Weighted clusters for the spin-1/2 Heisenberg model on a six-coordinated trigonal net, J = (1, 1, 1)

Spins 1/2 sit on an infinite six-coordinated trigonal net. Its 3D cell has six sites (A1 to A6), and A2(1,0,0) is A2 shifted by (1,0,0) cells. Each cell's 18 bonds form three symmetry classes:
class 1, J₁ = 1: A1–A2, A1–A2(1,0,0), A3–A4, A3–A4(−1,0,0), A5–A6, A5–A6(−1,0,0) (making chains)
class 2, J₂ = 1: A1–A3(1,1,0), A1–A5(−1,1,−1), A2–A4(0,−1,0), A2–A6(0,−1,1), A3–A5(−1,0,−1), A4–A6(−1,0,1) (making chains)
class 3, J₃ = 1: A1–A6, A1–A6(−1,0,0), A2–A3, A2–A3(1,0,0), A4–A5, A4–A5(−1,0,0) (making chains)
H = Σ J Sᵢ·Sⱼ counts each bond once, with ħ = 1. Bound the ground-state energy per site, e.

Bounds are rounded outwards (lower ones down, upper ones up). Unless stated otherwise, gaps and percentages come from the printed numbers.

Let c₁, c₂, c₃ be the means of ⟨S·S⟩ over each class. Then e = c₁ + c₂ + c₃. Adding angular momenta shows 2c₁ + 2c₂ + 2c₃ ≥ −2 on a six-arm star (A1, A2, A6, A2(1,0,0), A6(−1,0,0), A3(1,1,0), A5(−1,1,−1)). Multiplying by 0.5 gives e ≥ −1.0000.

Any state bounds e from above. These repeat a unit along the given cell vectors, perhaps with commuting or disjoint gates on top, so that interval arithmetic can evaluate them on the infinite lattice.
optimized unit | repeated by | e ≤
18 unentangled spins | (1,0,0) (1,−2,1) (0,1,1) | −0.625 + 10⁻⁶
18 spins with 54 commuting gates exp(−iθSᶻSᶻ), one a bond, in local axes | (1,0,0) (1,−2,1) (0,1,1) | −0.7620
one 13-site and one 11-site cluster | (1,0,1) (1,0,−1) (1,−2,1) | −0.6854
one 13-site and one 11-site cluster joined by six 4-site gates | (1,0,1) (1,0,−1) (1,−2,1) | −0.7275

For Anderson's cluster bound, spread one cell's total couplings, 6 for c₁, 6 for c₂ and 6 for c₃, over the matching terms in a cluster, to make an operator W. Averaged over its symmetry copies, ⟨W⟩ = 6e in the ground state, so e ≥ λ/6 for its lowest eigenvalue λ. The weights can be tuned, and other terms added with weights that cancel over equivalent places, since neither changes that average. These are six of 47 clusters tried with tuned weights, each the best trade-off of bound and simplicity in its size range, except V, picked as a weaker contrast:
I, a square with two of its 16 neighbours: A1, A6, A5, A6(−1,0,0), A2(0,1,−1), A4(0,0,−1)
II, a pentagon with three of its 19 neighbours: A1, A6, A2(0,1,−1), A4(0,0,−1), A6(−1,0,0), A5, A2, A1(−1,0,0)
III, a pentagon with six of its 19 neighbours: A1, A2, A1(−1,0,0), A3(0,1,0), A5(−1,1,−1), A6(−1,0,0), A2(0,1,0), A3(1,1,0), A3(1,0,0), A2(1,0,0), A4(0,1,0)
IV, A1 with its six neighbours and six further sites: A1, A6(−1,0,0), A6, A2(1,0,0), A2, A5(−1,1,−1), A3(1,1,0), A3(1,0,0), A5, A1(−1,0,0), A3(0,1,0), A2(0,1,0), A4(0,1,0)
V, a hexagon with seven of its 23 neighbours: A1, A6, A5, A4, A2(0,1,0), A3(1,1,0), A6(−1,0,0), A4(1,0,0), A3(1,0,0), A2(1,0,0), A2, A6(0,0,1), A1(1,0,0)
VI, A1 with its six neighbours and seven further sites: A1, A6(−1,0,0), A6, A2(1,0,0), A2, A5(−1,1,−1), A3(1,1,0), A3(1,0,0), A5, A1(−1,0,0), A3(0,1,0), A2(0,1,0), A1(1,0,0), A4(0,1,0)

The table has certified lower bounds on e, with the number of free weights in brackets. The gap is from a row's best bound to the best trial state's energy, relative to that energy's magnitude, 0.7620.
cluster | sites | bonds by class | equal weights | tuned weights | added pair terms | added four-site terms | gap | seconds
I | 6 | 2+3+2 | −1.2706 | −1.1417 (4) | −1.1417 (5) | none free | 50% | <0.1
II | 8 | 4+3+3 | −1.1670 | −1.0512 (7) | −1.0364 (10) | −1.0348 (13) | 36% | 0.2
III | 11 | 5+4+6 | −1.0641 | −1.0082 (12) | −0.9827 (27) | not run | 29% | 0.8
IV | 13 | 7+4+7 | −1.0491 | −0.9522 (15) | −0.8967 (44) | not run | 18% | 13
V | 13 | 7+4+8 | −1.0925 | −1.0079 (16) | −0.9379 (48) | not run | 23% | 15
VI | 14 | 8+4+8 | −1.0334 | −0.9508 (17) | −0.8930 (53) | not run | 17% | 19
On VI, tuned weights close 30% of the gap from −1.0334 and added pair terms 21%.

Number the sites of IV from 1 to 13. Each row's terms share its weight evenly.
for | terms | equal weight | mean in a ground state of that W | tuned weight
c₁ | 1–4 | 6/7 | −0.293 | 2.2
c₁ | 1–5 | 6/7 | −0.296 | 2.4
c₁ | 2–9 | 6/7 | −0.386 | 0.2
c₁ | 3–9 | 6/7 | −0.566 | 0
c₁ | 5–10 | 6/7 | −0.383 | 0.5
c₁ | 7–13 | 6/7 | −0.441 | 0.2
c₁ | 11–13 | 6/7 | −0.340 | 0.5
c₂ | 1–6 | 1.5 | −0.213 | 2.3
c₂ | 1–7 | 1.5 | −0.267 | 1.6
c₂ | 6–11 | 1.5 | −0.321 | 1.2
c₂ | 10–11 | 1.5 | −0.303 | 0.9
c₃ | 1–2 | 6/7 | −0.296 | 2.4
c₃ | 1–3 | 6/7 | −0.293 | 2.2
c₃ | 2–10 | 6/7 | −0.383 | 0.5
c₃ | 4–8 | 6/7 | −0.566 | 0
c₃ | 5–8 | 6/7 | −0.386 | 0.2
c₃ | 7–12 | 6/7 | −0.441 | 0.2
c₃ | 11–12 | 6/7 | −0.340 | 0.5
Equal weights let c₃ be −0.566 on 4–8 but −0.293 on the equivalent 1–3. Tuning gives these two terms the weights 0 and 2.2, and both means become −0.344 in a mixture of the tuned W's lowest states. For total Sᶻ = 1/2, 3/2, 5/2, 7/2, 9/2, W's lowest levels are −5.7149, −5.6894, −5.6103, −5.4735, −5.1479, and no other sector goes below the least of them. With these rounded weights, interval Cholesky factorization proves W ≥ −5.7150, so e ≥ −0.9525. The table's −0.9522 comes from a separate certificate, with the weights tuned to seven decimals.

That optimum still tells apart operators that the lattice makes equivalent. Added terms equalize the sets (a), (b) and (c) in turn, each the best of up to four tried, using seven of the 29 further free weights.
set | added terms | mean just before its turn | weight
(a) | S·S on 2–11 | 0.043 | −0.63
(a) | S·S on 3–7 | 0.233 | 0.89
(a) | S·S on 6–12 | 0.003 | −0.19
(a) | S·S on 9–12 | 0.085 | −0.07
(b) | S·S on 4–7 | 0.196 | 0.83
(b) | S·S on 5–11 | 0.033 | 0.22
(b) | S·S on 6–13 | 0.013 | −0.98
(b) | S·S on 8–12 | −0.017 | −0.07
(c) | S·S on 1–13 | 0.049 | −0.96
(c) | S·S on 5–6 | 0.136 | 0.96
The 18 earlier weights are now 2.87, 2.94, 0.06, 0.06, 0.08, 0, −0.01, 3.12, 2.56, 0.28, 0.04, 2.88, 2.91, 0.05, 0.06, 0.05, 0.04, 0.01. With this rounding, W ≥ −5.4253, so e ≥ −0.9043, a gain of 0.0482. With unrounded weights, the three steps bring 57%, 27% and 16% of the gain. The table's −0.8967 comes from a separate certificate, with all 44 free weights tuned to seven decimals.

The best lower bound is the table's entry for VI with added pair terms, whose certificate isn't printed. So −0.8930 ≤ e ≤ −0.7620, which is 0.1370 to 0.2680 below the unentangled state's −0.625. Diagonalizing 18 sites with periods (1,1,−1) (1,0,1) (1,−1,0) gives an uncertified −0.6553, which the upper bound rules out for the infinite lattice.
uncertified mean | optimum of cluster VI | best trial state | difference × coefficient in e
c₁ | −0.3323 | −0.3059 | 0.0264
c₂ | −0.2286 | −0.1502 | 0.0784
c₃ | −0.3320 | −0.3059 | 0.0261
The last column adds up to 0.1309, which differs from cluster VI's gap of 0.1310 owing to rounding.

Retuning cluster IV, without added terms, at other values of J₂ gives these bounds, beside its uncertified means:
J₂ | e ≥ | c₁ | c₂ | c₃
0.25 | −0.7843 | −0.37 | −0.17 | −0.37
0.5 | −0.8324 | −0.36 | −0.21 | −0.36
0.75 | −0.8889 | −0.35 | −0.24 | −0.35
1.25 | −1.0212 | −0.33 | −0.29 | −0.33
1.5 | −1.0952 | −0.32 | −0.31 | −0.32
2 | −1.2570 | −0.29 | −0.34 | −0.29
Used as a trial state at another J₂, the original ground state has energy e + (c₂)(J₂ − 1), which can't be below that row's bound. Since e ≤ −0.7620, J₂ = 2 gives c₂ ≥ (−1.2570 + 0.7620)/1 ≥ −0.495 and J₂ = 0.25 gives c₂ ≤ (−0.7843 + 0.7620)/(−0.75) ≤ 0.030.